Young-diagram inequalities for an SU(3) strip with two sites, one triangle and one square per cell

For each n ∈ ℤ, the sites aₙ and bₙ have three states (colours), P swaps two sites, and

H = Σₙ [P(aₙ, bₙ) + P(bₙ, aₙ₊₁) + P(aₙ, aₙ₊₁) + P(bₙ, bₙ₊₂)].

Bound the ground-state energy per cell, e, in exact rationals.

Bounds and percentage ranges are rounded outwards (lower ends down, upper ends up), but values after ≈ are rounded to the nearest. The gap and percentages come from the printed bounds.

Averaged over n, let x = ⟨P(aₙ, bₙ) + P(bₙ, aₙ₊₁)⟩/2, y = ⟨P(aₙ, aₙ₊₁)⟩ and z = ⟨P(bₙ, bₙ₊₂)⟩, so that e = 2x + y + z. A block here is two groups of sites, with one coupling inside each and one between them. The sum P(A) of all swaps in a group equals Σ(column − row) over the boxes of its Young diagram, which has at most three rows and is written by row lengths. The swaps across are P(A; B) = P(A ∪ B) − P(A) − P(B), and α⊗β → γ gives the diagrams of A, B and A ∪ B. A block's lowest level, averaged over its images under the lattice's symmetries, is a linear inequality on the means, and a linear program combines these.

Single bonds give x ≥ −1, y ≥ −1 and z ≥ −1, so e ≥ −2 − 1 − 1 = −4. Such blocks of three gain nothing in x, y and z alone.

Blocks of four sites:
- P(b₁, a₃; a₂, b₃) is least for [11]⊗[2] → [211], at −2 + 1 − 1 = −2, tied with [2]⊗[11] → [211] and [2]⊗[2] → [22], so 2x + y + z ≥ −2 (the last optimum had −4).
Then e = (2x + y + z) ≥ −2. An optimal point is x = 0, y = −1, z = −1. Such blocks of five or six gain nothing in x, y and z alone.

All two-group blocks of up to six among nine consecutive sites (ordered a₁, b₁, a₂, …), with 12 unknowns, stay at −2.

From above, take products of antisymmetrized blocks. A swap is −1 inside one, and between blocks its mean is the chance of equal colours. Periods of 1, 2, 3 and 4 cells were searched.
- Single sites, repeated every three cells: give colour 1 to a₁, b₂, colour 2 to b₁, a₃ and colour 3 to a₂, b₃. Then x = 0, y = 0 and z = 0, so e ≤ 0.
- Pairs, repeated every three cells: antisymmetrize b₁a₂ in colours {1, 2} and a₃b₃ in colours {1, 2}; give colour 3 to a₁, b₂. Then x = (4×0 − 2×1)/6 = −1/3, y = (2×0 + 1/2)/3 = 1/6 and z = (1/2 + 2×0)/3 = 1/6, so e ≤ −1/3 ≈ −0.3333.
- Up to three sites, repeated every four cells: antisymmetrize a₁b₁a₂ in a singlet, b₂b₄ in colours {1, 2} and a₃b₃a₄ in a singlet. Then x = (−4×1 + 4×1/3)/8 = −1/3, y = (−2×1 + 2×1/3)/4 = −1/3 and z = (2×1/3 − 1 + 1/2)/4 = 1/24, so e ≤ −23/24 ≈ −0.9583.

Numerically, weighted clusters of 9 sites certify e ≥ −1.899 (2 s), and a matrix-product state of bond dimension 32 certifies e ≤ −1.667 (2 s). The gap between the rational bounds −2 and −23/24 is 1.042, about 35% of the best upper bound's depth below the infinite-temperature energy of 4/3. By the numerical bounds, the rational lower bound's own error is 9 to 32% of that gap.

The matrix-product state has x = −0.507, y = −0.396 and z = −0.257 (uncertified).

With coupling J on the z bonds, e = 2x + y + Jz. Other blocks then matter too:
- P(a₁, b₁, b₂, a₃; a₂) is least for [22]⊗[1] → [221], at −2 − 0 = −2, tied with [31]⊗[1] → [311], so x + y ≥ −1.
- 2P(a₁, a₂; b₁) − P(a₁, a₂) is least for [11]⊗[1] → [111], at 2(−3 + 1) − (−1) = −3, tied with [2]⊗[1] → [21], so 4x − y ≥ −3.

J | optimal x, y, z | e ≥
0 to 1 | −4/5, −1/5, −1/5 | −9/5 − (1/5)J
1 to 4 | 0, −1, −1 | −1 − J